Order of two Bloch levels at Γ in a tetragonal lattice with space group P4₁22

A particle in the infinite continuum has H = −∇² + V, with

V = −0.2 C₁ + 0.3 C₂
C₁ = sin x sin z − sin y cos z
C₂ = cos x sin y cos z − sin x cos y sin z

The coordinates are the phases bᵢ·r of the cell's reciprocal basis, so ∇² = ∂x² + ∂y² + 0.75∂z², with energies in units of ħ²b₁²/2m. Reciprocal vectors G = (h, j, l) have integer entries, and |G|² = h² + j² + 0.75l².

At Bloch vector k = (0, 0, 0), sector A is even under (x, y, z) → (−x, y, −z) and (−y, x, z + π/2). Sector B is odd under (−x, −y, z + π) and (−x, y, −z). Bound their lowest levels, E_A and E_B, and Δ = E_B − E_A.

Bounds are rounded outwards (lower ones down, upper ones up), and each term in a sum's upper bound is rounded up. Percentages, and bounds on Δ for this V, come from the printed numbers.

Term by term V ≥ −(0.2×2 + 0.3×2) = −1, and subdividing the cell proves V ≥ v = −0.501.

Sector A has symmetrized waves of kinetic energy 0, 1, 1.75, …, of which three are needed.

function | kinetic energy t | mean square
f₁ = 1 | 0 | 1
f₂ = sin x sin z − sin y cos z | 1.75 | 1/2
f₃ = cos x sin y cos z − sin x cos y sin z | 2.75 | 1/4

C₁f₁ = f₂
C₂f₁ = f₃
Vf₁ = −0.2 f₂ + 0.3 f₃

So f₁ has energy θ = 0, and squared couplings (after normalization) w₂ = 0.2²/2 = 0.02 and w₃ = 0.3²/4 = 0.0225. W = V − v is nonnegative with mean 0.501 in f₁, so Cauchy–Schwarz gives W ≥ |Wf₁⟩⟨Wf₁|/⟨f₁, Wf₁⟩ (Aronszajn). This rank-one term lifts the lowest level of −∇² + v from −0.501 to at least E, for any E between that and the next level, 0.499, at which Σ w/(t + v − E) ≤ 0.501²/(E + 0.501) − 0.501. At E = −0.025 the left side is 0.02/1.274 + 0.0225/2.274 ≤ 0.0157 + 0.0099 = 0.0256 and the right is at least 0.0263, so E_A ≥ −0.025. V averages 0 in f₂, so f₁ + u f₂ has energy (−0.2 u + 0.875 u²)/(1 + 0.5 u²), and u = 0.11 gives E_A ≤ −0.011.

Sector B starts at t = 0.75, 1, 1.75, …, of which seven are needed.

function | t | mean square
g₁ = sin z | 0.75 | 1/2
g₂ = sin x | 1 | 1/2
g₃ = sin x cos y | 2 | 1/4
g₄ = sin x cos 2z | 4 | 1/4
g₅ = sin y sin 2z | 4 | 1/4
g₆ = cos x sin y sin 2z | 5 | 1/8
g₇ = sin x cos y cos 2z | 5 | 1/8

C₁g₁ = (1/2) g₂ − (1/2) g₄ − (1/2) g₅
C₂g₁ = −(1/2) g₃ + (1/2) g₆ + (1/2) g₇
Vg₁ = −0.1 g₂ − 0.15 g₃ + 0.1 g₄ + 0.1 g₅ + 0.15 g₆ + 0.15 g₇

Here θ = 0.75, and w₂ = 0.1² = 0.01, w₃ = 0.15²/2 = 0.01125, w₄ = 0.1²/2 = 0.005, w₅ = 0.1²/2 = 0.005, w₆ = 0.15²/4 = 0.005625 and w₇ = 0.15²/4 = 0.005625. Now W has mean 0.501, and E = 0.48 lies between 0.249 and 0.499. The sum is 0.01/0.019 + 0.01125/1.019 + 0.01/3.019 + 0.01125/4.019 ≤ 0.527 + 0.012 + 0.004 + 0.003 = 0.546, against 0.501²/0.231 − 0.501 ≥ 0.585, so E_B ≥ 0.48. V averages 0 in g₂, so g₁ + u g₂ has energy (0.75 − 0.2 u + u²)/(1 + u²), and u = 0.35 gives E_B ≤ 0.72.

So far 0.491 ≤ Δ ≤ 0.745, which already puts A lower. Now let P project on a sector's n functions of least kinetic energy, listed above or not. Ritz's upper bound ignores the rest. Schur's lower bound keeps the couplings to them, but lowers V to −0.501 among them. Aronszajn's lowers W = V + 0.501 ≥ 0 to WP(PWP)⁻¹PW, and also bounds the second level, which Temple's inequality needs.

sector | n | Ritz (upper) | Schur | Aronszajn | Temple | (upper − best lower)/splitting | time
A | 1 | 0.000 | −0.026 | −0.025 | −0.086 | 3.5% | 4 ms
A | 3 | −0.0114 | −0.0215 | −0.0212 | −0.0346 | 1.4% | 3 ms
A | 7 | −0.019649 | −0.019717 | −0.019716 | −0.020036 | 0.0093% | 2 ms
A | 17 | −0.01971036 | −0.01971125 | −0.01971125 | −0.01971970 | 0.00012% | 3 ms
B | 1 | 0.75 | 0.46 | 0.48 | −1.92 | 38% | 3 ms
B | 4 | 0.714 | 0.693 | 0.694 | 0.601 | 2.8% | 3 ms
B | 10 | 0.7021 | 0.6986 | 0.6987 | 0.6599 | 0.47% | 3 ms
B | 23 | 0.699070 | 0.699052 | 0.699052 | 0.698645 | 0.0025% | 5 ms
B | 51 | 0.69905388 | 0.69905350 | 0.69905350 | 0.69903956 | 5.3×10⁻⁵% | 8 ms

Hence 0.71876386 ≤ Δ ≤ 0.71876513, and A is lower. Among all the levels at this k (uncertified), E_A is band 1 and E_B is shared by bands 2 and 3.

First-order perturbation theory gives Δ = 0.75. Second order gives 0 − 0.02/1.75 − 0.0225/2.75 ≈ −0.019610 for A, which is provably too high, by about 0.014% of |Δ|. For B it gives 0.75 − 0.01/0.25 − 0.01125/1.25 − 0.01/3.25 − 0.01125/4.25 ≈ 0.695276, which is provably too low, by about 0.53% of |Δ|.

With λV in place of V, the two unrounded second-order sums predict Δ ≈ 0.75 − 0.03511 λ².

λ | predicted | certified Δ
−1 | 0.715 | [0.718, 0.719]
0.25 | 0.748 | [0.747, 0.748]
0.5 | 0.741 | [0.741, 0.742]
1 | 0.715 | [0.718, 0.719]
2 | 0.610 | [0.650, 0.651]
4 | 0.188 | [0.510, 0.511]